Lattice gas on the oblique lattice, with V₁, V₂, V₃, V₄ and V₆

The infinite oblique lattice consists of the integer points (x, y), with metric R² = 3x² + 2xy + 4y². Each site has an occupation n = 0 or 1, and H = Σ V nᵢnⱼ, counting each pair once, with couplings labelled by symmetry class.

class | R² | example | pairs per site
1 | 3 | (0,0) to (1,0) | 1
2 | 4 | (0,0) to (0,1) | 1
3 | 5 | (1,0) to (0,1) | 1
4 | 9 | (0,0) to (1,1) | 1
6 | 15 | (1,0) to (0,2) | 1

Bound the least energy per site E₀ at each density θ from 0 to 1/2, for (V₁, V₂, V₃, V₄, V₆) = (4, 2, 2, −1, −3), (5, 4, 1, 1, −3), (12, 9, 6, −3, 1) and (5, 4, 4, 5, −2).

With spatial averages θ = ⟨n⟩ and P = ⟨nᵢnⱼ⟩, the energy per site is E = V₁P₁ + V₂P₂ + V₃P₃ + V₄P₄ + V₆P₆. An inequality that holds in every state of a small cluster can be averaged over all the cluster's symmetry images. That makes it a linear constraint on these moments in any configuration, periodic or not. Below, a, b, c, … are the values on a cluster's sites, in order, and brackets give the classes of their pairs. Coexisting domains of two structures attain the chord between their points (θ, E). Kanamori's method proves a chord to be E₀ by writing E minus the chord as a sum of nonnegative terms.

For (4, 2, 2, −1, −3), E = 4P₁ + 2P₂ + 2P₃ − P₄ − 3P₆. A search of periodic cells suggests these structures, with moments (θ, P₁, P₂, P₃, P₄, P₆):
I: the empty lattice; (0, 0, 0, 0, 0, 0); E = 0
II: particles only where x − y ≡ 0 mod 3 (3-site cell); (1/3, 0, 0, 0, 1/3, 1/3); E = −4/3
III: particles only where 2x + y ≡ 0, 1 mod 4 (4-site cell); (1/2, 0, 1/4, 1/4, 1/4, 1/2); E = −3/4

On the pair a (1,0), b (0,2) [in class 6], L₁ = ⟨a(1−b)⟩ = θ − P₆ ≥ 0.
On the triangle a (0,0), b (1,0), c (1,1) [ab in class 1; bc in 2; ac in 4], the integer N = a+b−c has ⟨N⟩ = θ and ⟨N²⟩ = 3θ + 2P₁ − 2P₂ − 2P₄, so N(N−1) ≥ 0 gives L₂ = θ + P₁ − P₂ − P₄ ≥ 0.
Chord I–II is exact, as E + 4θ = 3L₁ + L₂ + 3P₁ + 3P₂ + 2P₃ ≥ 0.
On (1,0), (0,1), (0,2) [bc in 2; ab in 3; ac in 6], (b+c−a)(b+c−a−1) ≥ 0 gives L₃ = θ + P₂ − P₃ − P₆ ≥ 0.
On (0,0), (1,0), (0,1) [ab in 1; ac in 2; bc in 3], (a+b+c−1)(a+b+c−2) ≥ 0 gives L₄ = 1 − 3θ + P₁ + P₂ + P₃ ≥ 0.
Chord II–III is exact, as E − ((7/2)θ − 5/2) = (5/2)L₁ + L₂ + (1/2)L₃ + (5/2)L₄ + (1/2)P₁ ≥ 0.

So at chemical potential μ the ground state has θ = 1/3 for −4 < μ < 7/2. A linear program at fixed θ also bounds E₀, starting from the range that the one-site moment leaves each term alone (Fréchet's inequalities). The table gives its bound at the θ of II and III as larger clusters are admitted, and the worst gap there, relative to the 16/9 by which II beats a random arrangement with the same θ, which has E = 4/9.

θ | 1/3 | 1/2 | gap
each term alone (Fréchet) | −4/3 | −2 | 70%
plus L on ≤ 3 sites | −4/3 | −3/4 | 0

For (5, 4, 1, 1, −3), E = 5P₁ + 4P₂ + P₃ + P₄ − 3P₆. The candidates are:
I: θ = 0, E = 0
IV: particles only where 2x + y ≡ 0 mod 4 (4-site cell); (1/4, 0, 0, 0, 0, 1/4); E = −3/4
II: θ = 1/3, E = −2/3
III: θ = 1/2, E = 0

Chord I–IV is exact, as E + 3θ = 3L₁ + 5P₁ + 4P₂ + P₃ + P₄ ≥ 0.
On the parallelogram a (0,0), b (1,0), c (0,1), d (1,1) [ab, cd in 1; ac, bd in 2; bc in 3; ad in 4], N = a+b+c+d has ⟨N⟩ = 4θ and ⟨N²⟩ = 4θ + 4P₁ + 4P₂ + 2P₃ + 2P₄, so (N−1)(N−2) ≥ 0 gives L₅ = 1 − 4θ + 2P₁ + 2P₂ + P₃ + P₄ ≥ 0.
Chord IV–II is exact, as E − (θ − 1) = 3L₁ + L₅ + 3P₁ + 2P₂ ≥ 0.
Chord II–III is exact, as E − (4θ − 2) = 2L₁ + L₃ + L₄ + L₅ + 2P₁ ≥ 0.
So θ = 1/4 for −3 < μ < 1 and θ = 1/3 for 1 < μ < 4. At θ = 1/2 the linear program's bound, with Fréchet's inequalities always kept, drops from 0 to −1/2 without L₃ and −1/4 without L₅. No other single L matters there.

For (12, 9, 6, −3, 1), E = 12P₁ + 9P₂ + 6P₃ − 3P₄ + P₆. The candidates are:
I: θ = 0, E = 0
V: particles only where x − y ≡ 0 mod 4 (4-site cell); (1/4, 0, 0, 0, 1/4, 0); E = −3/4
II: θ = 1/3, E = −2/3
VI: particles only where x + y ≡ 0 mod 2 (2-site cell); (1/2, 0, 0, 1/2, 1/2, 0); E = 3/2

Chord I–V is exact, as E + 3θ = 3L₂ + 9P₁ + 12P₂ + 6P₃ + P₆ ≥ 0.
On the parallelogram a (1,−1), b (0,0), c (1,0), d (0,1) [bc in 1; ac, bd in 2; ab, cd in 3; ad in 6], N = a+b+c+d has ⟨N⟩ = 4θ and ⟨N²⟩ = 4θ + 2P₁ + 4P₂ + 4P₃ + 2P₆, so (N−1)(N−2) ≥ 0 gives L₆ = 1 − 4θ + P₁ + 2P₂ + 2P₃ + P₆ ≥ 0.
Chord V–II is exact, as E − (θ − 1) = 3L₂ + L₆ + 8P₁ + 10P₂ + 4P₃ ≥ 0.
Chord II–VI is exact, as E − (13θ − 5) = 3L₂ + 4L₄ + L₆ + 4P₁ + 6P₂ ≥ 0.
So θ = 1/4 for −3 < μ < 1 and θ = 1/3 for 1 < μ < 13.

For (5, 4, 4, 5, −2), E = 5P₁ + 4P₂ + 4P₃ + 5P₄ − 2P₆. The candidates are:
I: θ = 0, E = 0
IV: θ = 1/4, E = −1/2
VII: particles only where y ≡ 0 mod 2 (2-site cell); (1/2, 1/2, 0, 0, 0, 1/2); E = 3/2

Chord I–IV is exact, as E + 2θ = 2L₁ + 5P₁ + 4P₂ + 4P₃ + 5P₄ ≥ 0.
On the sites of L₃, (a+b−c)(a+b−c−1) ≥ 0 gives L₇ = θ − P₂ + P₃ − P₆ ≥ 0.
Chord IV–VII is exact, as E − (8θ − 5/2) = L₁ + (5/2)L₅ + L₇ + (1/2)P₃ + (5/2)P₄ ≥ 0.
So θ = 1/4 for −2 < μ < 8. At θ = 1/2 the linear program's bound drops from 3/2 to 1 without L₅ and 1 without L₇. No other single L matters there.

The searches whose results were kept took under 0.01 s, with candidate clusters and inequalities already listed.